A moment bootstrap for the Hubbard model with correlated hopping on the stub chain at n = 1/2

Spin-½ electrons move on an infinite one-dimensional lattice with sites A, B and C in each cell. Each cell's bonds, with the far end's cell offset in brackets, are of two types:
  α (backbone): A–B, B–A(1), with t = 1, κ = 0.4
  β (stubs): A–C, with t = 0.5, κ = 0.2
Coordination numbers are 3 for A, 2 for B, and 1 for C.

  H = Σ_bonds [−t T_ij + κ(X_ij + X_ji)] + Σ_sites U d_i,

with T_ij = Σ_σ (c†_iσ c_jσ + h.c.), n_i = n_i↑ + n_i↓, d_i = n_i↑ n_i↓ and X_ij = Σ_σ (c†_iσ c_jσ + h.c.) n_i,−σ. Here U = 4. There are n = 1/2 electrons per site, or 3/2 per cell, and e is the ground-state energy per site. Which families of operators raise the lower bound on e most?

Bounds on e are rounded outwards (lower ones down, upper ones up). Gaps and percentages come from the rounded bounds.

For any operators O_a, the matrix ⟨O_a† O_b⟩ is positive semidefinite. The expectation values (moments) of a ground state averaged over the symmetries of H obey this. So the least energy of all symmetric moments that do, and that have the given density, is a lower bound, which a sum of squares certifies. Sites are named by position, so B1 is site B of cell 1. The equations of motion
  [c↑(A1), H] = −[c↑(B0) + c↑(B1)] + 0.4 n↓(B0) c↑(B0) + 4 n↓(A1) c↑(A1) + 0.4 n↓(B1) c↑(B1) − 0.5 c↑(C1) + 0.2 n↓(C1) c↑(C1) + 0.4 [c†↓(B0) + c†↓(B1)] c↓(A1) c↑(A1) + 0.2 n(A1) [c↑(B0) + c↑(B1)] − 0.4(S(A1)·σ [c(B0) + c(B1)])↑ + 0.2 c†↓(C1) c↓(A1) c↑(A1) + 0.1 n(A1) c↑(C1) − 0.2(S(A1)·σ c(C1))↑,
  [c↑(B0), H] = −[c↑(A0) + c↑(A1)] + 0.4 n↓(A0) c↑(A0) + 4 n↓(B0) c↑(B0) + 0.4 n↓(A1) c↑(A1) + 0.4 [c†↓(A0) + c†↓(A1)] c↓(B0) c↑(B0) + 0.2 n(B0) [c↑(A0) + c↑(A1)] − 0.4(S(B0)·σ [c(A0) + c(A1)])↑,
  [c↑(C0), H] = −0.5 c↑(A0) + 0.2 n↓(A0) c↑(A0) + 4 n↓(C0) c↑(C0) + 0.2 c†↓(A0) c↓(C0) c↑(C0) + 0.1 n(C0) c↑(A0) − 0.2(S(C0)·σ c(A0))↑
suggest which O to try, with S_i the spin at i and σ the Pauli matrices.

Positive density matrices on single bonds, kept throughout, give e ≥ −0.8334. At that optimum the amplitudes g = ⟨c†_i↑ c_j↑⟩ around site A have Σg² = 3 × 0.250² ≈ 0.188, about at Pauli's limit ⟨n↑⟩(1 − ⟨n↑⟩) = 0.250 × 0.750 ≈ 0.188. Operators are taken from windows: those of radius 0 to 2, counted in bonds, around the sites A0 B0 hold 2, 5 and 8 sites. Taking as O every c_i and c†_i in the largest window gives −0.7634. That optimum has Σg² = 2 × 0.224² + 0.241² ≈ 0.158. The site is empty, spin up, spin down or doubly occupied with probabilities 0.40903, 0.295325, 0.295325 and 0.00032, for which Cauchy–Schwarz allows 0.295325(√0.40903 + √0.00032)² ≈ 0.128, so no state has these moments. Adding b_iσ = (2n_i,−σ − 1)c_iσ gives −0.6784. With windows of radius 0, 1 and 2 this bound is −0.8334, −0.6953 and −0.6784.

Upper bounds come from trial states. Uncorrelated sites, filled at random so as to minimize just the on-site terms, have energy 0. A Hartree–Fock state (local spins up to 0.25, a net spin of 0.25 per site) gives e ≤ −0.4676. Matrix-product states of bond dimension 16, 40 and 100 give e ≤ −0.5318, −0.5340 and −0.5345. A gap is the distance from a lower bound to −0.5345, relative to the energy 0.5345 gained over the uncorrelated sites.

Each round now tries every remaining family and keeps the best. One-site operators fill the window of radius 2, and the others that of radius 1, which has 4 bonds. Here a pair i, j is a bond; l is two bonds from i; ñ_i = n_i − 1. Adjoints and all spin components are included. The 3-site ρ is the density matrix of the sites A0 B0 A1, B0 A1 B1 and A0 B0 C0. A ground state also has ⟨[H, O]⟩ = 0, which is tried for number-conserving O of low degree whose equation needs no new moments. Each entry is the rise of the rounded lower bound, in percent of the distance 0.1439 from −0.6784 to the upper bound, and 0 stands for anything under 0.05.
family | new moments at first | round 1 | round 2 | round 3 | round 4 | round 5 | round 6
{n_i, n_i², S_i, c†_i c_j} | 106 | 33.5 | 0 | 1.3 | 0 | 0 | 0
{c_i c_i, c_i c_j} | 34 | 5.2 | 0 | 0 | 0 | 0 | 0
ñ_i c_j | 72 | 51.1 | 1.5 | 3.2 | kept | kept | kept
S_i c_j | 80 | 69.9 | kept | kept | kept | kept | kept
c†_i c_j c_j | 71 | 1.1 | 1.0 | 0.9 | 0.4 | 0.4 | kept
S_i S_j | 12 | 0 | 0 | 0 | 0 | 0 | 0
ñ_i ñ_j | 8 | 0 | 0 | 0 | 0 | 0 | 0
S_i b_j | 80 | 52.9 | 5.6 | kept | kept | kept | kept
c†_i c_l | 27 | 0 | 0 | 0 | 0 | 0 | 0
3-site ρ | 168 | 48.8 | 1.7 | 2.6 | 0.7 | kept | kept
⟨[H, O]⟩ = 0 | 0 | no equations | no equations | no equations | 0 | 0.3 | 0.4
Once S_i b_j is in, the gain from ñ_i c_j grows from 1.5% to 3.2%. Once S_i b_j is in, the gain from {n_i, n_i², S_i, c†_i c_j} grows from 0% to 1.3%. Most of what ñ_i c_j offered in round 1 is also supplied by S_i c_j. Most of what S_i b_j offered in round 1 is also supplied by S_i c_j.

In the ladder each row adds to those above it. The last columns are some uncertified means at one optimum. Sums and limits use their unrounded values.
added | moments | largest matrix | seconds for this solve alone | lower bound | gap | T_ij on α | X_ij on α with i on A | T_ij on β | S_i·S_j on α | S_i·S_j on β | Σg² | its Cauchy–Schwarz limit
bonds only | 26 | 4 | <0.1 | −0.8334 | 56% | 1.000 | 0.000 | 1.000 | 0.000 | 0.000 | 0.188 | 0.125
c_i | 37 | 8 | <0.1 | −0.7634 | 43% | 0.896 | −0.014 | 0.963 | −0.057 | −0.011 | 0.158 | 0.128
b_i | 65 | 16 | <0.1 | −0.6784 | 27% | 0.850 | 0.022 | 0.741 | −0.127 | −0.061 | 0.125 | 0.129
S_i c_j | 145 | 24 | <0.1 | −0.5778 | 8.1% | 0.798 | 0.096 | 0.685 | −0.077 | −0.037 | 0.109 | 0.161
S_i b_j | 246 | 32 | 0.2 | −0.5698 | 6.6% | 0.806 | 0.103 | 0.677 | −0.084 | −0.068 | 0.110 | 0.164
ñ_i c_j | 355 | 40 | 0.2 | −0.5652 | 5.7% | 0.803 | 0.109 | 0.683 | −0.077 | −0.056 | 0.110 | 0.165
3-site ρ | 445 | 40 | 0.2 | −0.5642 | 5.6% | 0.801 | 0.108 | 0.686 | −0.077 | −0.060 | 0.110 | 0.165
c†_i c_j c_j | 537 | 48 | 0.3 | −0.5636 | 5.4% | 0.803 | 0.110 | 0.683 | −0.080 | −0.063 | 0.110 | 0.166
⟨[H, O]⟩ = 0 | 537 | 48 | 0.3 | −0.5630 | 5.3% | 0.806 | 0.111 | 0.684 | −0.081 | −0.067 | 0.110 | 0.166
all the others at once | 749 | 48 | 0.5 | −0.5630 | 5.3% | 0.806 | 0.111 | 0.684 | −0.081 | −0.067 | 0.110 | 0.166

From the bound −0.5630 after round 6, leaving out S_i c_j costs 0.0161; c_i costs 0.0153; S_i b_j costs 0.0082; b_i costs 0.0071; ñ_i c_j costs 0.0020; 3-site ρ costs 0.0011; c†_i c_j c_j costs 0.0008; ⟨[H, O]⟩ = 0 costs 0.0006.

The gap 0.0285 of the best bound splits among the terms of H by the difference of their uncertified means:
term | coefficient per site | mean in the bound | in the best trial state | part of the gap
d_i on B | 4/3 | 0.0073 | 0.0079 | 0.0008
T_ij on α bonds | −2/3 | 0.8056 | 0.7610 | 0.0297
X_ij on α bonds with i on A | 4/15 | 0.1114 | 0.1089 | −0.0007
T_ij on β bonds | −1/6 | 0.6835 | 0.6989 | −0.0026
Five smaller terms, not listed, make up 0.0012. These approximate parts add up to 0.0284.

Result: −0.5630 ≤ e ≤ −0.5345, a gap of 5.3%. The best mean-field energy found, −0.4676, is too high by 0.0669 to 0.0954.